Ground-state positivity for the XY model in a field on an open chain of three sites

Each site has a spin ½ with Pauli matrices X, Y, Z, and a string is a product of these. Without a trial state, bound ⟨O⟩ from below in every ground state, for
  (a) H = −X₁X₂ − X₂X₃ + Y₁Y₂ + Y₂Y₃ − 2Z₁ − 2Z₂ − 2Z₃
    O = Z₁
  (b) H = 2X₁X₂ + 2X₂X₃ + 2Y₁Y₂ + 2Y₂Y₃ − X₁ − X₂ − X₃
    O = −Y₁Y₂
  (c) H = −X₁X₂ − X₂X₃ − 3Y₁Y₂ − 3Y₂Y₃ − 3Z₁ − 3Z₂ − 3Z₃
    O = Z₃

Lower bounds are rounded down. Percentages come from the rounded numbers as printed.

(a) No operator A can lower a ground state's energy E₀, so ⟨A†[H, A]⟩ = ⟨A†(H − E₀)A⟩ ≥ 0. Write Re for the Hermitian part. A commutator with H has mean 0 in any eigenstate. Take
  A₁ = 6X₁ + 5iY₁ + iZ₁Y₂
    [H, A₁] = 6Z₁X₂ + 2Z₁Z₂X₃ − 12iZ₁Y₂ − 22X₁ − 24iY₁
    Re(A₁†[H, A₁]) = −264 + 30X₁X₂ + 2X₂X₃ − 94Y₁Y₂ + 254Z₁ − 6Z₂ + 10X₁Z₂X₃
  A₂ = 7Y₁ − 7iX₁ + iZ₁X₂
    [H, A₂] = −14iZ₁X₂ − 30Y₁ − 10Z₁Y₂ + 2Z₁Z₂Y₃ + 28iX₁
    Re(A₂†[H, A₂]) = −420 + 128X₁X₂ − 70Y₁Y₂ − 2Y₂Y₃ + 406Z₁ − 10Z₂ + 14Y₁Z₂Y₃
  i[H, Y₁X₂]/2 = Z₁ + Z₂ + Y₁Z₂Y₃ − 2X₁X₂ + 2Y₁Y₂, whose mean is 0
  i[H, X₁Y₂]/2 = Z₂ + X₁Z₂X₃ + Z₁ + 2Y₁Y₂ − 2X₁X₂, whose mean is 0
Let W = Re(A₁†[H, A₁]) + Re(A₂†[H, A₂]) − 14(i[H, Y₁X₂]/2) + 93(i[H, X₁Y₂]/2), and compare it with O term by term:
operator | coefficient in W | in 739·O
Z₁ | 254 + 406 − 14 + 93 = 739 | 739
X₁X₂ | 30 + 128 − 14·(−2) + 93·(−2) = 0 | 0
X₂X₃ | 2 | 0
Y₁Y₂ | −94 − 70 − 14·2 + 93·2 = −6 | 0
Z₂ | −6 − 10 − 14 + 93 = 63 | 0
X₁Z₂X₃ | 10 + 93 = 103 | 0
Y₂Y₃ | −2 | 0
Y₁Z₂Y₃ | 14 − 14 = 0 | 0
1 | −264 − 420 = −684 | 0
So 739·O = W + 684 − 2X₂X₃ + 6Y₁Y₂ − 63Z₂ − 103X₁Z₂X₃ + 2Y₂Y₃. As ⟨W⟩ ≥ 0 and no string's mean exceeds 1 in size, ⟨O⟩ ≥ (684 − 2 − 6 − 63 − 103 − 2)/739 = 508/739 ≥ 0.6874.

Numerically (uncertified) the mean is 0.908, of which the bound proves 76%.

(b) Squares have nonnegative means in any state. Take
  A₁ = 4Y₁ − 3iZ₁X₂
    [H, A₁] = 16iZ₁X₂ − 12Y₁ − 12Z₁Z₂Y₃ − 8iZ₁ + 6Y₁X₂
    Re(A₁†[H, A₁]) = −96 − 100X₁X₂ − 36Y₂Y₃ + 50X₁ + 48X₂
  A₂ = 8X₂X₃ + 4iY₁Z₂X₃ + X₁X₃ − X₃
    [H, A₂] = −4iZ₁Y₂X₃ − 16X₂X₃ + 16Y₁Y₂ − 32iY₁Z₂X₃ − 8Y₁Y₂X₃ − 4iX₁Y₂Z₃ + 4iY₂Z₃ + 8Z₁Z₂X₃
    Re(A₂†[H, A₂]) = −256 − 32X₁X₂ + 56Z₁Z₂ + 32X₁ − 64X₂X₃ − 316Y₁Y₂ − 8Y₂Y₃ + 48X₂ − 16Y₁Y₂X₃ − 16Y₁X₂Y₃ + 8X₁Y₂Y₃
  A₃ = 8 + 9X₁X₂ + 4Y₂Y₃ − 4X₁ − 6X₂ − 3Z₁Z₂
    A₃² = 222 + 192X₁X₂ + 64Y₂Y₃ − 172X₁ − 168X₂ − 48Z₁Z₂ + 54Y₁Y₂ − 32X₁Y₂Y₃
  i[H, Y₁Z₂X₃]/2 = 2Y₁Y₂ − 2X₂X₃ + Z₁Z₂X₃ − Y₁Y₂X₃, whose mean is 0
  i[H, Z₁Y₂]/2 = −2Z₁Z₂X₃ − 2X₁ − Y₁Y₂ + Z₁Z₂, whose mean is 0
  i[H, Y₁Z₂]/2 = 2Y₁Y₂X₃ − 2X₂ − 2Y₁X₂Y₃ + Z₁Z₂ − Y₁Y₂, whose mean is 0
Let W = 3Re(A₁†[H, A₁]) + 3Re(A₂†[H, A₂]) + 2A₃² − 96(i[H, Y₁Z₂X₃]/2) − 48(i[H, Z₁Y₂]/2) − 24(i[H, Y₁Z₂]/2):
operator | in W | in 960·O
Y₁Y₂ | 3·(−316) + 2·54 − 96·2 − 48·(−1) − 24·(−1) = −960 | −960
X₁X₂ | 3·(−100) + 3·(−32) + 2·192 = −12 | 0
Y₂Y₃ | 3·(−36) + 3·(−8) + 2·64 = −4 | 0
X₁ | 3·50 + 3·32 + 2·(−172) − 48·(−2) = −2 | 0
X₂ | 3·48 + 3·48 + 2·(−168) − 24·(−2) = 0 | 0
Z₁Z₂ | 3·56 + 2·(−48) − 48 − 24 = 0 | 0
X₂X₃ | 3·(−64) − 96·(−2) = 0 | 0
Y₁Y₂X₃ | 3·(−16) − 96·(−1) − 24·2 = 0 | 0
Y₁X₂Y₃ | 3·(−16) − 24·(−2) = 0 | 0
X₁Y₂Y₃ | 3·8 + 2·(−32) = −40 | 0
Z₁Z₂X₃ | −96 − 48·(−2) = 0 | 0
1 | 3·(−96) + 3·(−256) + 2·222 = −612 | 0
So 960·O = W + 612 + 12X₁X₂ + 4Y₂Y₃ + 2X₁ + 40X₁Y₂Y₃. Thus ⟨O⟩ ≥ (612 − 12 − 4 − 2 − 40)/960 = 277/480 ≥ 0.5770.

Numerically the mean is 0.670, of which the bound proves 86%.

(c) Take
  A₁ = 15Y₃ − 11iX₃ + iX₂Z₃
    [H, A₁] = −30iX₂Z₃ − 68Y₃ − 6Y₁Z₂Z₃ + 72Y₂Z₃ + 90iX₃
    Re(A₁†[H, A₁]) = −2040 + 518X₂X₃ + 6Y₁Y₂ + 792Y₂Y₃ + 72Z₂ + 2098Z₃ − 66Y₁Z₂Y₃
  A₂ = 3 − 4Z₃ − X₂X₃ − 3iY₂X₃
    A₂†A₂ = 35 − 24Z₃ − 6X₂X₃ − 24Y₂Y₃ − 6Z₂
  i[H, X₂Y₃]/2 = Z₃ − 3Y₁Z₂Y₃ − 3Z₂ + 3Y₂Y₃ − 3X₂X₃, whose mean is 0
  i[H, Y₂X₃]/2 = X₁Z₂X₃ + Z₂ − 3Z₃ − 3X₂X₃ + 3Y₂Y₃, whose mean is 0
Let W = Re(A₁†[H, A₁]) + 43A₂†A₂ − 22(i[H, X₂Y₃]/2) + 108(i[H, Y₂X₃]/2):
operator | in W | in 720·O
Z₃ | 2098 + 43·(−24) − 22 + 108·(−3) = 720 | 720
X₂X₃ | 518 + 43·(−6) − 22·(−3) + 108·(−3) = 2 | 0
Y₁Y₂ | 6 | 0
Y₂Y₃ | 792 + 43·(−24) − 22·3 + 108·3 = 18 | 0
Z₂ | 72 + 43·(−6) − 22·(−3) + 108 = −12 | 0
Y₁Z₂Y₃ | −66 − 22·(−3) = 0 | 0
X₁Z₂X₃ | 108 | 0
1 | −2040 + 43·35 = −535 | 0
So 720·O = W + 535 − 2X₂X₃ − 6Y₁Y₂ − 18Y₂Y₃ + 12Z₂ − 108X₁Z₂X₃. Thus ⟨O⟩ ≥ (535 − 2 − 6 − 18 − 12 − 108)/720 = 389/720 ≥ 0.5402.

Numerically the mean is 0.903, of which the bound proves 60%.